A one-dimensional cluster A₂B₂C with contact forces

The real line holds two bosons A of mass 1, two bosons B of mass 5 and one particle C of mass 5. H = Σpᵢ²/2mᵢ + Σgᵢⱼδ(xᵢ − xⱼ) over ten pairs (ħ = 1), where g(AA) = −3, g(AB) = 1, g(AC) = −1, g(BB) = 1 and g(BC) = −1. Is A₂B₂C stable, and where is the bottom E of its spectrum?

Decimal bounds are rounded outwards (lower ones down, upper ones up). Percentages come from the printed bounds.

A pair of reduced mass μ has the cusp exp(−κ|x|), with κ = −μg: κ(AA) = 3 × 1/2 = 3/2, κ(AB) = −1 × 5/6 = −5/6, κ(AC) = 1 × 5/6 = 5/6, κ(BB) = −1 × 5/2 = −5/2 and κ(BC) = 1 × 5/2 = 5/2. So A₂ is bound at −½ × 3/2 × 3 = −9/4, AC is bound at −½ × 5/6 × 1 = −5/12 and BC is bound at −½ × 5/2 × 1 = −5/4.

Hall–Post: the internal kinetic energy is the sum of the pairs' relative ones with weights (mᵢ + mⱼ)/17, and each weight divides that pair's energy. Dropping the AB and BB repulsion leaves E ≥ −(9/4)/(2/17) − 2 × (5/12)/(6/17) − 2 × (5/4)/(10/17) = −1853/72 ≥ −25.7362.

Barta: E is at least the least Hψ/ψ of any positive ψ. The product ψ of the ten cusps cancels every δ, and decays in each gap at the rate a = Σκ of the pairs spanning it. With vᵢ = −∂ᵢ ln ψ/mᵢ, the 16 orderings up to reflection have
ordering | a | v | Hψ/ψ = −Σ½mv²
AABBC | 2/3, −5/3, 0, 20/3 | −2/3, 7/3, −1/3, −4/3, 4/3 | −109/9
AABCB | 2/3, −5/3, 0, −5/3 | −2/3, 7/3, −1/3, 1/3, −1/3 | −34/9
AACBB | 2/3, −5/3, 5/3, −5/3 | −2/3, 7/3, −2/3, 2/3, −1/3 | −49/9
ABABC | 2/3, 2/3, 0, 20/3 | −2/3, 0, 2/3, −4/3, 4/3 | −28/3
ABACB | 2/3, 2/3, 0, −5/3 | −2/3, 0, 2/3, 1/3, −1/3 | −1
ABBAC | 2/3, 2/3, 17/3, 20/3 | −2/3, 0, −1, −1, 4/3 | −23/3
ABBCA | 2/3, 2/3, 17/3, 2/3 | −2/3, 0, −1, 1, 2/3 | −49/9
ABCAB | 2/3, 2/3, 2/3, −5/3 | −2/3, 0, 0, 7/3, −1/3 | −29/9
ABCBA | 2/3, 2/3, 2/3, 2/3 | −2/3, 0, 0, 0, 2/3 | −4/9
ACABB | 2/3, 17/3, 5/3, −5/3 | −2/3, −1, 4, 2/3, −1/3 | −109/9
ACBAB | 2/3, 17/3, 2/3, −5/3 | −2/3, −1, 1, 7/3, −1/3 | −74/9
BAABC | −5/3, 2/3, 0, 20/3 | 1/3, −7/3, 2/3, −4/3, 4/3 | −109/9
BAACB | −5/3, 2/3, 0, −5/3 | 1/3, −7/3, 2/3, 1/3, −1/3 | −34/9
BABAC | −5/3, 2/3, 17/3, 20/3 | 1/3, −7/3, −1, −1, 4/3 | −94/9
BACAB | −5/3, 2/3, 2/3, −5/3 | 1/3, −7/3, 0, 7/3, −1/3 | −6
BBAAC | −5/3, 5/3, 17/3, 20/3 | 1/3, −2/3, −4, −1, 4/3 | −43/3
The least value, in BBAAC, proves E ≥ −43/3 ≥ −14.3334. The rate between A₂ and B₂C is −5/3, so ψ is not normalizable and is no trial state.

The v need not be a gradient. Squaring ∂ᵢ + mᵢvᵢ proves E ≥ −max Σ½mv² whenever the separation speeds of two neighbours, before and after their exchange, add up to at least −2g: 6 for AA, −2 for AB, 2 for AC, −2 for BB and 2 for BC. The optimum rounds to this, with v reversed and negated in mirror images.
ordering | v | Σ½mv²
AABBC | −1.5, 1.5, 0, −0.74, 0.74 | 4.988
AABCB | −1.49, 1.51, −0.79, 0.14, 0.66 | 4.94835
AACBB | −2.54, 0.46, −0.33, 0.74, 0 | 4.97285
ABABC | −0.62, −0.1, −0.04, −0.69, 0.92 | 3.52425
ABACB | −1.72, −0.58, −0.15, 0.21, 0.74 | 3.8107
ABBAC | −0.66, −0.06, −0.29, −1.12, 0.72 | 2.36025
ABBCA | −0.48, −0.18, −0.72, 0.75, 1.31 | 3.7565
ABCAB | −1.17, −0.66, 0.31, 2.07, 0.17 | 4.2284
ABCBA | −1.01, −0.64, 0, 0.64, 1.01 | 3.0681
ACABB | −1.73, −0.18, 2.61, 0, 0 | 4.9835
ACBAB | −1.84, −0.55, 0.56, 1.39, 0.07 | 4.21135
BAABC | −0.02, −1.64, 1.39, −0.67, 0.75 | 4.84035
BAACB | −0.04, −2.83, 0.18, −0.01, 0.58 | 4.8659
BABAC | −0.09, −1.62, −0.37, −0.1, 0.81 | 3.31995
BACAB | −0.04, −2.2, 0, 2.2, 0.04 | 4.848
BBAAC | 0, 0, −2.89, 0.11, 0.56 | 4.9661
In AACBB, for instance, AA has 2 × 3 = 6, AC has −0.79 + 2.79 = 2 with ACABB, CB has 1.07 + 0.93 = 2 with AABCB and BB has 2 × (−0.74) = −1.48. Hence E ≥ −4.988.

For an upper bound, let the rate in a gap depend freely on the two groups that it separates: a = 2.1 for A–AB₂C, 0.01 for B–A₂BC, 4.6 for C–A₂B₂, 1.1 for A₂–B₂C, 2.3 for AB–ABC, 4.6 for AC–AB₂, 2 for B₂–A₂C and 2 for BC–A₂B.
ordering | probability, rounded to sum to 1 | v | Σ½mv² | contacts Σga
AABBC | under 0.0001 | −2.1, 1, −0.18, −0.52, 0.92 | 5.578 | −6.3 + 1.1 + 2 − 4.6 = −7.8
AABCB | 0.0068 | −2.1, 1, −0.18, 0.398, 0.002 | 3.182 | −6.3 + 1.1 − 2 − 0.01 = −7.21
AACBB | 0.0068 | −2.1, 1, −0.18, 0.398, 0.002 | 3.182 | −6.3 − 1.1 − 2 + 0.01 = −9.39
ABABC | under 0.0001 | −2.1, −0.04, 0.3, −0.52, 0.92 | 5.046 | 2.1 + 2.3 + 2 − 4.6 = 1.8
ABACB | 0.0032 | −2.1, −0.04, 0.3, 0.398, 0.002 | 2.650 | 2.1 + 2.3 − 2 − 0.01 = 2.39
ABBAC | under 0.0001 | −2.1, −0.04, −0.46, 0, 0.92 | 4.854 | 2.1 + 2.3 + 4.6 − 4.6 = 4.4
ABBCA | under 0.0001 | −2.1, −0.04, −0.46, 0.5, 2.1 | 5.568 | 2.1 + 2.3 − 4.6 − 2.1 = −2.3
ABCAB | 0.0028 | −2.1, −0.04, 0, 2.29, 0.002 | 4.831 | 2.1 − 2.3 − 2.3 + 0.01 = −2.49
ABCBA | under 0.0001 | −2.1, −0.04, 0, 0.04, 2.1 | 4.418 | 2.1 − 2.3 − 2.3 + 2.1 = −0.4
ACABB | 0.0016 | −2.1, −0.5, 2.6, 0.398, 0.002 | 6.606 | −2.1 − 4.6 + 2 + 0.01 = −4.69
ACBAB | 0.0014 | −2.1, −0.5, 0.46, 2.29, 0.002 | 5.981 | −2.1 − 4.6 + 2.3 + 0.01 = −4.39
BAABC | 0.0015 | −0.002, −2.29, 0.3, −0.52, 0.92 | 5.459 | 0.01 − 6.9 + 2 − 4.6 = −9.49
BAACB | 0.6792 | −0.002, −2.29, 0.3, 0.398, 0.002 | 3.063 | 0.01 − 6.9 − 2 − 0.01 = −8.9
BABAC | 0.0007 | −0.002, −2.29, −0.46, 0, 0.92 | 5.267 | 0.01 + 2.3 + 4.6 − 4.6 = 2.31
BACAB | 0.2953 | −0.002, −2.29, 0, 2.29, 0.002 | 5.244 | 0.01 − 2.3 − 2.3 + 0.01 = −4.58
BBAAC | 0.0007 | −0.002, −0.398, −2.6, 0, 0.92 | 5.892 | 0.01 + 2 − 13.8 − 4.6 = −16.39
The unrounded entries give E ≤ −3.8180, and sums of 3, 8 and 24 such functions, with identical particles told apart and then symmetrized, give −3.8479, −3.8646 and −3.8714 (2.1 s).

Against E ≤ −3.8714, relative gaps are 565% for Hall–Post, 270% for Barta and 28% for the unrounded v, whose bound is −4.9716 (30 ms). Dropping the AB repulsion lowers that to −6.023. Dropping the BB repulsion lowers that to −5.371.

The same bound on the fragments gives thresholds of at least −4.4723 for A₂ + B₂C, at least −4.4520 for B + A₂BC, at least −3.9075 for B₂ + A₂C, at least −3.5001 for BC + A₂B, at least −2.2501 for C + A₂B₂, at least −2.2402 for A + AB₂C, at least −1.3559 for AB + ABC and −5/12 for AC + AB₂. The upper bound is not below the value for A₂ + B₂C, so stability is left open.